Free energy of the Ising model with couplings of both signs on the edge-decorated triangular lattice with two types of bond

The infinite edge-decorated triangular lattice has sites A, B, C and D in each cell (x,y). With a bare letter meaning cell 0, the bonds of type 1 are the translates of A–B, A–B(−1,0), B–C and B–C(1,−1); those of type 2 are the translates of B–D and B–D(0,−1). Each site has a spin + or −, and δᵢⱼ is 1 for equal spins and 0 otherwise. The Boltzmann weight has a factor (1/10)^δᵢⱼ for each bond of type 1 and 2^δᵢⱼ for each bond of type 2. Up to a shift of the energy's zero, that is H = −ΣJσᵢσⱼ with βJ₁ = −1.151 and βJ₂ = 0.347. Z sums these weights on a box of N sites with free boundaries. Bound p = lim (ln Z)/N, which is −βf per site.

Bounds are rounded outwards (lower ones down, upper ones up), and the gaps between them come from the printed numbers.

Give the states +, − independent probabilities (74/75, 1/75) on A and C; (0, 1) on B; (1/5, 4/5) on D. By Gibbs–Bogoliubov, p is at least any state's entropy plus its mean log weight, here 0.1605 + (1/75) ln(1/10) + (2/5) ln 2, so p ≥ 0.4070.

Order the sites by y, then x, then letter, and write the weight as a product of one factor W per site, which depends on that site and on a few earlier ones, its shield. Summing over the last site turns its W into a number R(shield), and so on backwards, so each site multiplies Z by between min R and max R. Moving a positive factor from some sites in one W to their translates in another leaves p unchanged, and can make R more even. Each site is numbered 0, and its shield 1, 2, … is the first k of its list, but always includes those before the semicolon, with which it interacts.
A: B(−1,0); C(1,−1), D(0,−1), C(2,−1), D(−1,0), D(1,−1), C(−1,0), C(3,−1), D(−2,0), D(2,−1)
B: A, C(1,−1), D(0,−1); C(2,−1), D(−1,0), D(1,−1), C(−1,0), C(3,−1), D(−2,0), D(2,−1)
C: B; D(−1,0), C(−1,0), D(−2,0), C(2,−1), C(−2,0), D(1,−1), D(−3,0), C(3,−1), D(2,−1)
D: B; C, C(2,−1), D(−1,0), D(1,−1), C(3,−1), D(2,−1), C(−1,0), D(−2,0), C(4,−1)
Shield states are listed up to reversing all spins.

With nothing moved, only the sites that interact with site 0 matter.
A: W = (1/10)^δ₀₁, and R = 1/10 + 1 = 11/10 always.
B: W = (1/10)^(δ₀₁ + δ₀₂) · 2^δ₀₃, so R(+++) = 1/50 + 1 = 51/50, R(++−) = 1/100 + 2 = 201/100, R(+−+) = R(+−−) = 1/5 + 1/10 = 3/10.
C: W = (1/10)^δ₀₁, and R = 1/10 + 1 = 11/10 always.
D: W = 2^δ₀₁, and R = 2 + 1 = 3 always.
Hence 11/10 × 3/10 × 11/10 × 3 ≤ e^(4p) ≤ 11/10 × 201/100 × 11/10 × 3, and 0.021 ≤ p ≤ 0.497.

At k = 2, move factors from 1,2 of B to 0,2 of A.
A: W = (1/10)^δ₀₁ · 3^δ₀₂, so R(++) = 3/10 + 1 = 13/10, R(+−) = 1/10 + 3 = 31/10.
B: W = (1/10)^(δ₀₁ + δ₀₂) · 2^δ₀₃ · (1/3)^δ₁₂, so R(+++) = 1/150 + 1/3 = 17/50, R(++−) = 1/300 + 2/3 = 67/100, R(+−+) = R(+−−) = 1/5 + 1/10 = 3/10.
C: W = (1/10)^δ₀₁, and R = 1/10 + 1 = 11/10 always.
D: W = 2^δ₀₁, and R = 2 + 1 = 3 always.
Hence 13/10 × 3/10 × 11/10 × 3 ≤ e^(4p) ≤ 31/10 × 67/100 × 11/10 × 3, and 0.063 ≤ p ≤ 0.482.

At k = 5, move factors from 1,2 of A to 0,4 of B; 1,5 of A to 1,0 of D; 2,5 of A to 3,0 of D; 1,2 of B to 0,2 of A; 1,5 of B to 0,5 of A; 2,3 of B to 0,2 of C and 1,2 of C to 0,5 of B.
A: W = (1/10)^δ₀₁ · 3^δ₁₂ · (3/4)^δ₁₅ · (8/7)^δ₂₅ · (9/2)^δ₀₂ · (5/8)^δ₀₅, so R(++++−) = R(+++−−) = R(++−+−) = R(++−−−) = 27/20 + 15/8 = 129/40, R(+−+++) = R(+−+−+) = R(+−−++) = R(+−−−+) = 3/64 + 27/8 = 219/64, R(+−++−) = R(+−+−−) = R(+−−+−) = R(+−−−−) = 4/35 + 45/14 = 233/70, and otherwise R = 369/112.
B: W = (1/10)^(δ₀₁ + δ₀₂) · 2^δ₀₃ · (1/3)^δ₀₄ · (2/9)^δ₁₂ · (8/5)^δ₁₅ · (11/6)^δ₂₃ · (5/3)^δ₀₅, so R(+++++) = 0.6591, R(++++−) = 0.6817, R(+++−+) = 0.2390, R(+++−−) = 0.2345, R(++−++) = 0.7131, R(++−+−) = 0.7415, R(++−−+) = 0.2430, R(++−−−) = 0.2491, R(+−+++) = 0.3378, R(+−++−) = 0.06667 + 0.16667 ≈ 0.2333, R(+−+−+) = 0.5867, R(+−+−−) = 0.2556, R(+−−++) = 0.16296 + 0.58667 ≈ 0.7496, R(+−−+−) = 0.6722, R(+−−−+) = 0.6844, R(+−−−−) = 0.3870.
C: W = (1/10)^δ₀₁ · (6/11)^δ₀₂ · (3/5)^δ₁₂, so R(+−+++) = R(+−++−) = R(+−+−+) = R(+−+−−) = R(+−−++) = R(+−−+−) = R(+−−−+) = R(+−−−−) = 1/10 + 6/11 = 71/110, and otherwise R = 174/275.
D: W = 2^δ₀₁ · (4/3)^δ₀₁ · (7/8)^δ₀₃, so R(++−++) = R(++−+−) = R(++−−+) = R(++−−−) = R(+−−++) = R(+−−+−) = R(+−−−+) = R(+−−−−) = 8/3 + 7/8 = 85/24, and otherwise R = 10/3.
Hence, rounding outwards, 129/40 × 0.2333 × 174/275 × 10/3 ≤ e^(4p) ≤ 219/64 × 0.7497 × 71/110 × 85/24, and 0.115 ≤ p ≤ 0.443.

Next, arbitrary moved factors are optimized for each side separately, the lower one by a local search. The upper bound is then the Markov entropy decomposition, which replaces the entropy per site by that of a site given its shield. Gaps are relative to Δ = p + 0.2849, the gain over uniformly random states, which is 0.693 at the midpoint of the best bounds.
k | shield states | p ≥ | p ≤ | gap/Δ | time
1 | 7 | 0.407 | 0.497 | 13% | 0.2 s
2 | 10 | 0.407 | 0.469 | 8.9% | 0.2 s
3 | 16 | 0.407 | 0.466 | 8.5% | 0.2 s
4 | 32 | 0.4075 | 0.4168 | 1.3% | 0.3 s
6 | 128 | 0.4075 | 0.4133 | 0.84% | 0.6 s
8 | 512 | 0.4075 | 0.4089 | 0.20% | 2 s
10 | 2,048 | 0.40758 | 0.40806 | 0.069% | 33 s

The table's lower bounds first beat the product state's at k = 4. The table's best lower bound uses factors that break the symmetry as the product state does. The symmetric ones found give only 0.238. The Bethe approximation, 0.40759, is not excluded by the bounds. At k = 8, the upper bound is 0.497 with nothing moved, no better with one-site factors, 0.4112 with pairs, no better with triples and 0.4089 with four-site factors, as with all factors.

The local distribution that attains the k = 10 upper bound has, uncertified, ⟨δᵢⱼ⟩ = 0.013 on type 1 and ⟨δᵢⱼ⟩ = 0.798 on type 2, against 0.013 and 0.800 in the product state. With the weight 2^(δᵢⱼ) changed to w^(δᵢⱼ), w = 20/11 gives p ≤ 0.37080 and w = 11/5 gives p ≤ 0.44678. As p is convex in ln w, with slope (1/2)⟨δᵢⱼ⟩ on type 2, chords to p ≥ 0.40758 prove 0.771 ≤ ⟨δᵢⱼ⟩ ≤ 0.823, averaged over bonds of type 2.